Bounds on the magnetization curve of the mixed-spin (1/2, 1) Heisenberg antiferromagnet on the triangle-decorated CdSO₄ net, J = (1, 1, 1/2, 1/4)

Spins 1/2 (A and B sites) and 1 (C sites) sit on the infinite CdSO₄ net with an extra site joined to both ends of every bond. Its 3D cell has six sites (A1, A2, B1, B2, C1, C2), and A1(1,0,0) is A1 shifted by (1,0,0) cells. Each cell's twelve bonds form four symmetry classes:
class 1, J₁ = 1: A1–A1(1,0,0), A2–A2(0,1,0) (original bonds, making chains)
class 2, J₂ = 1: A1–B1, A1–B1(−1,0,0), A2–B2, A2–B2(0,1,0) (making chains)
class 3, J₃ = 1/2: A1–A2, A1–A2(0,0,−1) (original bonds, making chains)
class 4, J₄ = 1/4: A1–C1, A1–C2, A2–C1, A2–C2(0,0,1) (making chains)
H = Σ J Sᵢ·Sⱼ − h Σ Sᶻᵢ counts each bond once, with ħ = 1. Bound the ground-state energy per site e at every h ≥ 0, and the field h* at which all spins become polarized.

Decimal bounds and ranges are rounded outwards (lower ends down, upper ends up). Gaps and the trial energy's size come from the rounded bounds.

Let c₁, c₂, c₃, c₄ be the mean of ⟨S·S⟩ over each class, and m that of ⟨Sᶻ⟩, which by site letter is m = (1/3)m(A) + (1/3)m(B) + (1/3)m(C). Then e = (1/3)c₁ + (2/3)c₂ + (1/6)c₃ + (1/6)c₄ − hm. A piece with total spin T has Tᶻ ≤ T, so any rising line under its levels, plotted against T, is an operator inequality in Tᶻ. Averaged over the piece's symmetry copies, it holds for these means in any state. S₁, S₂, … are a piece's spins as listed, and a sum of spins shares its letter with its quantum number.

The bond A1–A1(1,0,0) has levels −3/4, 1/4 at T = 0, 1, so c₁ ≥ max[−3/4, 2m(A) − 3/4].
The bond A1–B1 likewise gives c₂ ≥ max[−3/4, m(A) + m(B) − 3/4].
The bond A1–A2 likewise gives c₃ ≥ max[−3/4, 2m(A) − 3/4].
The bond A1–C1 has levels −1, 1/2 at T = 1/2, 3/2, so c₄ ≥ max[−1, (3/2)m(A) + (3/2)m(C) − 7/4].
(a) On the triangle {A1, B1, A1(1,0,0)}, T = S₁+S₂+S₃ gives S₁·S₂ + S₁·S₃ + S₂·S₃ = (1/2)T(T+1) − 9/8. Its lowest level for each T is −3/4, 3/4 at T = 1/2, 3/2, and Tᶻ averages to 2m(A) + m(B). So
  c₁ + 2c₂ ≥ max[−3/4, 3m(A) + (3/2)m(B) − 3/2].
(b) On the triangle {A1, A2, C1}, T = S₁+S₂+S₃ gives S₁·S₂ + S₁·S₃ + S₂·S₃ = (1/2)T(T+1) − 7/4. Its lowest level for each T is −7/4, −3/4, 5/4 at T = 0, 1, 2, and Tᶻ averages to 2m(A) + m(C). So
  c₃ + 2c₄ ≥ max[−7/4, 2m(A) + m(C) − 7/4, 4m(A) + 2m(C) − 11/4].
(c) On the 5-site piece {A1, A2, A2(0,0,−1), B1, A1(1,0,0)}, K = S₄+S₅, L = S₂+S₃+K and T = S₁+L give 2S₁·L + S₄·S₅ = T(T+1) − L(L+1) + (1/2)K(K+1) − 3/2. Its lowest level for each T is −11/4, −11/4, 9/4 at T = 1/2, 3/2, 5/2, and Tᶻ averages to 4m(A) + m(B). So
  2c₁ + 3c₂ + 4c₃ ≥ max[−11/4, 20m(A) + 5m(B) − 41/4].

Minimizing e under these, with c₁ ≤ 1/4, c₂ ≤ 1/4, c₃ ≤ 1/4, c₄ ≤ 1/2, |m(A)| ≤ 1/2, |m(B)| ≤ 1/2 and |m(C)| ≤ 1, gives a broken line:
h | optimal c₁, c₂, c₃, c₄ | optimal m(A), m(B), m(C) | e ≥
0 to 1/2 | 1/4, −1/2, −7/16, −21/32 | −1/2, 1/2, 1 | −83/192 − (1/3)h
1/2 to 9/16 | 1/4, −1/2, −7/16, −13/32 | −1/4, 1/2, 1 | −25/64 − (5/12)h
9/16 to 59/16 | −1/4, −1/4, −3/8, −3/16 | 0, 1/2, 1 | −11/32 − (1/2)h
59/16 to 9/2 | −7/52, −7/52, −27/52, 3/26 | 3/26, 1/2, 1 | −21/104 − (7/13)h
above 9/2 | 1/4, 1/4, 1/4, 1/2 | 1/2, 1/2, 1 | 3/8 − (2/3)h
As e is concave in h, and its slope is at least −2/3, only the corners need proof, each by a positive combination of the inequalities:
  h = 0: e = (1/96)(−c₁) + (29/96)(c₁ + 2c₂) + (1/12)(c₃ + 2c₄) + (1/48)(2c₁ + 3c₂ + 4c₃) ≥ −1/384 − 29/128 − 7/48 − 11/192 = −83/192
  h = 1/2: e = (1/6)(−m(B)) + (1/12)(−m(C)) + (1/96)(−c₁) + (29/96)(c₁ + 2c₂) + (1/12)(c₃ + 2c₄ − 2m(A) − m(C)) + (1/48)(2c₁ + 3c₂ + 4c₃) ≥ −1/12 − 1/12 − 1/384 − 29/128 − 7/48 − 11/192 = −115/192
  h = 9/16: e = (1/6)(−m(B)) + (5/48)(−m(C)) + (1/48)(c₂ − m(A) − m(B)) + (7/24)(c₁ + 2c₂) + (1/12)(c₃ + 2c₄ − 2m(A) − m(C)) + (1/48)(2c₁ + 3c₂ + 4c₃) ≥ −1/12 − 5/48 − 1/64 − 7/32 − 7/48 − 11/192 = −5/8
  h = 59/16: e = (37/48)(−m(B)) + (17/16)(−m(C)) + (1/48)(c₂ − m(A) − m(B)) + (7/48)(2c₁ + 4c₂ − 6m(A) − 3m(B)) + (1/12)(c₃ + 2c₄ − 4m(A) − 2m(C)) + (1/48)(2c₁ + 3c₂ + 4c₃) ≥ −37/96 − 17/16 − 1/64 − 7/16 − 11/48 − 11/192 = −35/16
  h = 9/2: e = (−m(B)) + (4/3)(−m(C)) + (1/12)(c₃ − 2m(A)) + (1/6)(2c₁ + 4c₂ − 6m(A) − 3m(B)) + (1/12)(c₃ + 2c₄ − 4m(A) − 2m(C)) ≥ −1/2 − 4/3 − 1/16 − 1/2 − 11/48 = −21/8

Trial states give upper bounds. In the cone state the spins have azimuth 0° at A1, 120° at A2, 120° at B1, 0° at B2, 240° at C1, 240° at C2, advancing by 240°, 240° and 0° per cell along the axes, and one polar angle θ. So e ≤ −(3/16) sin²θ + (3/8) cos²θ − (2/3)h cos θ, which is least at cos θ = (16/27)h, up to 1.
State 1 has A1 and A2 down and the rest up: c₁ = 1/4, c₂ = −1/4, c₃ = 1/4, c₄ = −1/2 and m = 1/3, so e ≤ −1/8 − (1/3)h.
State 2 has A1 down and the rest up: c₁ = 1/4, c₂ = 0, c₃ = −1/4, c₄ = 0 and m = 1/2, so e ≤ 1/24 − (1/2)h.
State 3 has all spins up: c₁ = 1/4, c₂ = 1/4, c₃ = 1/4, c₄ = 1/2 and m = 2/3, so e ≤ 3/8 − (2/3)h.

The pieces are added one at a time below. Gaps are relative to 0.187, the size of the trial energy at h = 0. The last column is what the inequalities allow once e is at most the trial energy, before that is rounded.
h | e ≥ from bonds | with (a) | with (b) | with (c) | e ≤ | gap | m over its saturated value
0 | −1.042 | −0.542 | −0.459 | −0.433 | −0.187 (cone) | 132% | ≤ 0.82
1 | −1.375 | −0.917 | −0.875 | −0.844 | −0.458 (state 2) | 206% | 0.03 to 0.93
2 | −1.709 | −1.417 | −1.375 | −1.344 | −0.958 (state 3) | 206% | 0.39 to 1.00
3 | −2.084 | −1.917 | −1.875 | −1.844 | −1.625 (state 3) | 117% | 0.61 to 1.00
4 | −2.584 | −2.417 | −2.375 | −2.356 | −2.291 (state 3) | 35% | 0.72 to 1.00

Above h = 9/2 the lower bound equals the polarized state's energy, so h* ≤ 9/2 = 4.5. The cone is lower than that state up to h = 27/16. Small tilts εu, with u = 1, −1, 0, 0, 0, 0 on A1, A2, B1, B2, C1, C2 and reversed with each step along the first or second axis, do better. As Σ(uᵢ − uⱼ)² is 8, 4, 8 and 4 by class, they change a cell's energy by ε²/2 times hΣSᵢuᵢ² − ΣJSᵢSⱼ(uᵢ − uⱼ)² = h − 9/2, which is negative for h < 9/2. So h* = 9/2 exactly.